Whole electrons as constraints: the hydrazine radical cation (H₂NNH₂⁺) as the N1–N2 bond stretches, (5e, 4o)

The model geometry is planar D2h, with these bond lengths in Å: N1–N2 1.30; N1–H1, N1–H2, N2–H3, N2–H4 1.02. Angle: H1–N1–N2 120°. From there N1–N2 is set to r = 1.3, 2.6, 3.2 and 4.2 Å, the pieces moving rigidly. At each point H is the Coulomb Hamiltonian of 5 electrons in the 4 active orbitals of a ²B₁u CASSCF/cc-pVDZ solution, with 6 inner orbitals (2 ag, 1 b₃g, 2 b₁u, 1 b₂u) kept full. The orbitals are instead those of ²B₂g at 1.3 Å. This finite model is defined by its integrals in double precision, and its lower bounds say nothing about the continuum.

The active orbitals are rotated to diagonalize their Löwdin population on one side of the bond, A (N1, H1 and H2), assigned to A if that exceeds ½, and made natural within each side. At 4.2 Å, A has orbitals 1 and 2 of these (D2h labels; each is a mixture of the two symmetries shown):
1 (ag/b₁u): on N1; N1 2p 82%, N1 2s 13%
2 (b₂g/b₃u): N1 2pπ
3 (ag/b₁u): on N2; N2 2p 82%, N2 2s 13%
4 (b₂g/b₃u): N2 2pπ

E(r) is H's lowest doublet eigenvalue, in millihartree (mEh) from −110.965 hartree, and the stretching energy is E(4.2 Å) − E(1.3 Å). Do the density-matrix lower bounds share out fractions of an electron, and what does it buy to forbid that?

Energy bounds are rounded outwards (lower ones down, upper ones up). The gaps and percentages that follow come from the printed numbers, and are rounded up where marked ≤.

⟨H⟩ is linear in the one- and two-electron density matrices (the moments), so its minimum under conditions that every state obeys is a lower bound, here certified in interval arithmetic. The minimizing moments are called the optimum. With annihilators a, occupations n = a†a and their total N, ⟨B†B⟩ ≥ 0 for any linear combination B of monomials aa (D), a†a† (Q) or a†a (G). For aaa (T1) or a†aa (T2), the three-electron terms cancel in ⟨B†B + BB†⟩ ≥ 0. With S_z = S = 1/2, the sum rules are ⟨X(N↑ − 3)⟩ = ⟨X(N↓ − 2)⟩ = ⟨XS₊⟩ = 0 for X = 1 or a†a.

A count K, meaning a sum of occupations with integer coefficients, has integer eigenvalues, so ⟨(K − j)(K − j − 1)⟩ ≥ 0 for every whole j. This cut is linear in the moments. It says that if ⟨K⟩ has the fractional part f, then K's variance is at least f(1 − f), where G only asks for 0.

Full CI gives a numerically exact trial state Ψ, and a stretching energy of 232.025 mEh. Each lower bound below is followed by its gap to the trial energy, as a share of that. N_A counts the active electrons on A, and is listed by its mean and variance (rounded and uncertified). A ! marks a variance that no state could have.
r | E ≤ | N_A in Ψ | E ≥ by DQG | its N_A | E ≥ by DQG+T1+T2 | its N_A
1.3 Å | −0.180 | 2.500, 0.540 | −0.659 (0.21%) | 2.500, 0.534 | −0.181 (≤ 0.00044%) | 2.500, 0.540
2.6 Å | 185.088 | 2.500, 0.251 | 157.3 (12%) | 2.500, 0.064 ! | 170.29 (6.4%) | 2.500, 0.057 !
3.2 Å | 211.795 | 2.500, 0.250 | 156.0 (24%) | 2.500, 0.018 ! | 165.3 (20%) | 2.500, 0.012 !
4.2 Å | 231.845 | 2.500, 0.250 | 152.9 (34%) | 2.500, 0.009 ! | 160.4 (31%) | 2.500, 0.005 !
So at 4.2 Å, DQG and DQG+T1+T2 share the charge between the sides as no state or mixture of states could.

At 4.2 Å, Ψ has the leading weights |2111⟩ 0.500, |1121⟩ 0.500 (digits are occupations), and the mean occupations 1.50, 1.00, 1.50, 1.00. The DQG optimum has 1.65, 0.85, 1.65, 0.85. A search over coefficients 0 and ±1 now adds, one at a time, cuts that are violated by over 0.001 (n with no arrow counts both spins). Each line describes the optimum under the cuts above it, only the first few are shown, and a sum marked ≈ was taken before rounding.

From DQG, where E ≥ 152.9:
K = N_A = n₁ + n₂ has the mean 1.652 + 0.849 ≈ 2.500 and, from its terms' variances and covariances, the variance 0.240 + 0.172 + 2(−0.202) ≈ 0.009, below 0.500×0.500 = 0.250 (in Ψ, 2.500 and 0.250). Imposing ⟨(K − 2)(K − 3)⟩ ≥ 0 gives E ≥ 231.843, with 99.997% of the gap closed.

From DQG+T1+T2, where E ≥ 160.4:
K = N_A = n₁ + n₂ has the mean 2.500 and the variance 0.005, below 0.500×0.500 = 0.250 (in Ψ, 2.500 and 0.250). Imposing ⟨(K − 2)(K − 3)⟩ ≥ 0 gives E ≥ 231.844, with 99.999% of the gap closed.

At 2.6 Å, the orbitals are 1 [on N1, ag/b₁u], 2 [N1 2pπ, b₂g/b₃u], 3 [on N2, ag/b₁u] and 4 [N2 2pπ, b₂g/b₃u], with the first 2 on A. Ψ has the leading weights |2111⟩ 0.497, |1121⟩ 0.497, |1220⟩ 0.0030, |2012⟩ 0.0030, and the mean occupations 1.50, 1.00, 1.50, 1.00. The DQG optimum has 1.43, 1.07, 1.43, 1.07.

From DQG, where E ≥ 157.3:
K = N_A = n₁ + n₂ has the mean 1.427 + 1.073 ≈ 2.500 and, from its terms' variances and covariances, the variance 0.255 + 0.128 + 2(−0.159) ≈ 0.064, below 0.500×0.500 = 0.250 (in Ψ, 2.500 and 0.251). Imposing ⟨(K − 2)(K − 3)⟩ ≥ 0 gives E ≥ 184.590, with 98% of the gap closed.

From DQG+T1+T2, where E ≥ 170.29:
K = N_A = n₁ + n₂ has the mean 2.500 and the variance 0.057, below 0.500×0.500 = 0.250 (in Ψ, 2.500 and 0.251). Imposing ⟨(K − 2)(K − 3)⟩ ≥ 0 gives E ≥ 184.946, with 99.0% of the gap closed.

The lower bounds after a few rounds of such cuts, with the share of each gap that the cut for N_A alone closes, and that all of them close (– if the search found none violated by over 0.001, or there was no gap):
r | DQG and cuts | N_A alone | all cuts | DQG+T1+T2 and cuts | N_A alone | all cuts
1.3 Å | −0.659 (0.21%) | – | – | −0.181 (≤ 0.00044%) | – | –
2.6 Å | 184.590 (0.21%) | 98% (E ≥ 184.590) | 98% | 184.946 (0.061%) | 99.0% (E ≥ 184.946) | 99.0%
3.2 Å | 211.757 (0.016%) | 99.9% (E ≥ 211.757) | 99.9% | 211.775 (0.0086%) | 99.96% (E ≥ 211.775) | 99.96%
4.2 Å | 231.843 (≤ 0.00087%) | 99.997% (E ≥ 231.843) | 99.997% | 231.844 (≤ 0.00044%) | 99.999% (E ≥ 231.844) | 99.999%

At 4.2 Å, DQG with cuts (0.1 s, the whole search included) is tighter than DQG+T1+T2 without (0.1 s). In this orbital space the stretching energy is at least 152.9 − (−0.180) = 153.08 mEh by DQG, and at least 231.844 − (−0.180) = 232.024 by DQG+T1+T2 and cuts.